Quantum Max Cut on a graph with 10 vertices and 16 edges

On 10 qubits, hᵢⱼ = (1 − SWAPᵢⱼ)/2 projects on a singlet. Bound the top eigenvalue λ of Σ hᵢⱼ over the 16 edges 1–2, 1–4, 1–5, 2–3, 2–10, 3–4, 3–10, 4–5, 5–6, 5–7, 6–7, 6–9, 7–8, 8–9, 8–10, 9–10.

Bounds are rounded outwards (lower ones down, upper ones up). Percentages come from the printed bounds, and the share of λ that the matching achieves is rounded down.

Any state's score bounds λ from below. A maximum cut, {1,3,5,7,9,10} | {2,4,6,8}, misses 1–5, 3–10, 5–7, 9–10, and scores 12/2 as a product state. Singlets on the matching 1–5, 2–10, 3–4, 6–9, 7–8 leave 1/4 on the other edges, and score 5 + 11/4 = 7.75.

From above, a star of d edges has Σh ≤ (d+1)/2, so the positive parts of 2⟨h⟩ − 1 form a fractional matching. Its dual, yᵢ + yⱼ ≥ 1 with y = 1/2 on every vertex, gives λ ≤ (16 + 5)/2 = 10.5.

Squares of Hermitian operators are nonnegative, and expand by h² = h and {hᵢⱼ, hᵢₖ} = (hᵢⱼ + hᵢₖ − hⱼₖ)/2. Images are under the 16 symmetries generated by (6 7)(8 9), (1 2)(3 4)(5 10)(6 8)(7 9), (1 3)(2 4)(5 10)(6 8)(7 9) and (1 6 4 7)(2 9 3 8).
  (4 − 3h₁,₂ − h₁,₄ − 2h₁,₅)² = 16 − 10.5h₁,₂ − 4.5h₁,₄ − 8h₁,₅ − 1.5h₂,₄ − 3h₂,₅ − h₄,₅, weight 1, 8 images
  (3 − 2(h₁,₄ + h₁,₅ + h₄,₅))² = 9 − 6(h₁,₄ + h₁,₅ + h₄,₅), weight 2, 4 images
The weighted sum is ≥ 0, with constant 8×16 + 4×2×9 = 200. Dropping non-edges, each coefficient of −h should reach 21:
  1–2, 3–4, 6–9, 7–8: 2×10.5 = 21
  1–4, 2–3, 6–7, 8–9: 2×4.5 + 2×6 = 21
  8 edges like 1–5: 8 + 1 + 2×6 = 21
So λ ≤ 200/21 < 9.5239.

Diagonalization certifies 8.84732 ≤ λ ≤ 8.84733. Measured from the lower end, the stars are 19% off and these squares 7.6%. At level k of a hierarchy, a semidefinite program finds the best sum of squares of degree-k polynomials in Paulis or swaps:
  Pauli level 1 (8 moments): λ ≤ 11.5001, 30% off
  swap level 1 (73 moments): λ ≤ 9.0243, 2.0% off
  Pauli level 2 (73 moments, 0.1 s): λ ≤ 8.8822, 0.39% off
  swap level 1 plus products of two edges (239 moments, 0.3 s): λ ≤ 8.84733, <0.001% off

Uncertified ⟨h⟩ at swap level 1 (in brackets, the top eigenstate), for one edge of each symmetry class: 0.82 (0.83) on 1–2, 0.41 (0.42) on 1–4, 0.51 (0.48) on 1–5. The relaxation puts 4.040 on the 10 pairs within {1…5}, where a total spin ≥ 1/2 allows (5 − 1)(5 + 3)/8 = 4. That constraint with its symmetry images gives 9.0029, closing 12% of the gap.

Total spin 5 scores 0. For each lower total spin S, the top eigenvalue, and its bound from swap level 1 with ⟨hS²⟩ = S(S+1)⟨h⟩ imposed:
  S = 4, irrep [9,1], dimension 10 − 1 = 9: x/2 ≈ 2.781, where x² − 7x + 8 = 0; bound 2.908
  S = 3, irrep [8,2], dimension 45 − 10 = 35: 5.310; bound 5.522
  S = 2, irrep [7,3], dimension 120 − 45 = 75: 6.955; bound 7.353
  S = 1, irrep [6,4], dimension 210 − 120 = 90: 8.270; bound 8.545
  S = 0, irrep [5,5], dimension 252 − 210 = 42: 8.847; bound 9.009
Only S = 0 has a bound reaching λ.

By the printed squares alone, the matching achieves 7.75/9.5239 ≥ 81.3% of λ.